¹⁸⁸Pb in the i13/2–p3/2–f5/2–p1/2 shell model with a quadrupole force

¹⁸⁸Pb is modelled as six neutrons outside an inert ¹⁸²Pb core, in the finite basis of the orbits 0i13/2, 2p3/2, 1f5/2 and 2p1/2 at ε = 0, 0.7, 1 and 1.6 MeV. They interact only through the force −0.006 MeV·(r₁r₂/b²)² P₂(cos θ₁₂) between distinct nucleons, for oscillator orbitals of length b. Bound the ground-state energy E, the lowest of 13,130 levels.

Bounds are rounded outwards (lower ones down, upper ones up). Gaps come from the printed numbers.

Some diagonal elements of the interaction V, in MeV:
i13/2–i13/2, J = 0, 2, 4, 6, 8, 10, 12: −0.083, −0.068, −0.037, 0.002, 0.034, 0.040, −0.004
i13/2–p3/2, J = 5…8: −0.036, 0.022, 0.034, −0.023
i13/2–f5/2, J = 4…9: −0.051, −0.010, 0.022, 0.037, 0.022, −0.033
p3/2–p3/2, J = 0, 2: −0.051, 0.030
p3/2–f5/2, J = 1…4: −0.037, −0.002, 0.040, −0.009
f5/2–f5/2, J = 0, 2, 4: −0.058, −0.006, 0.029
Between J = 0 pairs in i13/2, p3/2, f5/2, p1/2, V ≈ [−0.083, 0, 0, 0; 0, −0.051, −0.015, −0.072; 0, −0.015, −0.058, −0.075; 0, −0.072, −0.075, 0].

Average over all determinants of (i13/2)⁶. Pair counts times means of the unrounded V are 15·0.0064 for i13/2–i13/2. With Σε = 0, this centroid gives E ≤ 0.10.

H is the sum over 15 pairs of V + (ε₁ + ε₂)/5, whose lowest eigenvalues are at least −0.084 (J = 0⁺), −0.069 (J = 2⁺), −0.037 (J = 4⁺) and −0.005 (J = 12⁺). So E ≥ 15·(−0.084) ≥ −1.26. By Yang's bound one pair state holds at most 6·22/(2·26) = 33/13 pairs, so filling the multiplets gives E ≥ (33/13)·(−0.084) + (162/13)·(−0.069) ≥ −1.08.

Minimizing ⟨H⟩ over two-body density matrices that obey necessary conditions gives a lower bound. Coupled to good angular momentum, the matrix has 67 entries. D, Q and G require ⟨O†O⟩ ≥ 0 for O = aa, a†a† and a†a, and T1 and T2 require ⟨O†O + OO†⟩ ≥ 0 for a†a†a† and a†a†a, in blocks labelled by the rank and parity of O. Where a row's optimum clearly violates a block not yet imposed, one is named.
conditions | blocks, largest size | E ≥ | gap | violated eigenvalue | time
D | 15, 6 | −1.247 | 428% | G(1⁺): −1.7 | 30 ms
DQ | 30, 6 | −1.247 | 428% | G(1⁺): −1.7 | 50 ms
DG | 35, 9 | −0.310 | 61% | T2(7/2⁺): −0.34 | 80 ms
DQG | 50, 9 | −0.310 | 61% | T2(7/2⁺): −0.34 | 90 ms
+T1 | 80, 16 | −0.194 | 15% | T2(7/2⁺): −0.11 | 0.2 s
+T2 | 115, 50 | −0.171 | 6.3% | – | 1 s
From above, Hartree–Fock (0.2 s) gives −0.116, seniority 0 (15 states, 10 ms) gives −0.083 and diagonalization in the better parity sector (6,644 states, 0.4 s) gives −0.155. So −0.171 ≤ E ≤ −0.155 MeV, with the lower bound from the +T2 row, whose own certificate isn't printed. Gaps to that upper bound are shares of 0.255 MeV, the trial state's gain below the centroid.

In the trial state, the DQG certificate's squares make up its gap of 0.155 MeV (G 65%, D 35%). Of its 20 G blocks, these matter most. Listed, from unrounded values, are the lowest eigenvalue at the DQ optimum, the MeV lost if the block is dropped, and its squares' value in the trial state.
block | eigenvalue | loss | value
(3⁺) | −1.71 | 0.053 | 0.03
(1⁺) | −1.71 | 0.050 | 0
(4⁺) | 0.00 | 0.036 | 0.06

The orbits' occupations (uncertified), and the number of pairs in the fullest J = 0 state, with I the total spin:
optimum | i13/2 | p3/2 | f5/2 | p1/2 | pairs | ⟨I²⟩
DQ | 6.00 | <0.001 | <0.001 | <0.001 | 15.00 | −1170.0
DQG | 6.00 | <0.001 | <0.001 | <0.001 | 0.18 | 0.0
+T1 | 6.00 | <0.001 | <0.001 | <0.001 | 1.41 | 0.0
+T2 | 6.00 | <0.001 | <0.001 | <0.001 | 1.40 | 0.0
Hartree–Fock | 6.00 | 0 | 0 | 0 | 0.43 | 33.0
seniority 0 | 6.00 | 0 | 0 | 0 | 2.14 | 0
diagonalization | 6.00 | 0 | 0 | 0 | 1.58 | 0.0

With ⟨H⟩ ≤ −0.15 added, the last rung proves that the lowest state has, on average, 5.96 to 6.00 nucleons in i13/2, 0.00 to 0.04 in p3/2, 0.00 to 0.03 in f5/2 and 0.00 to 0.02 in p1/2.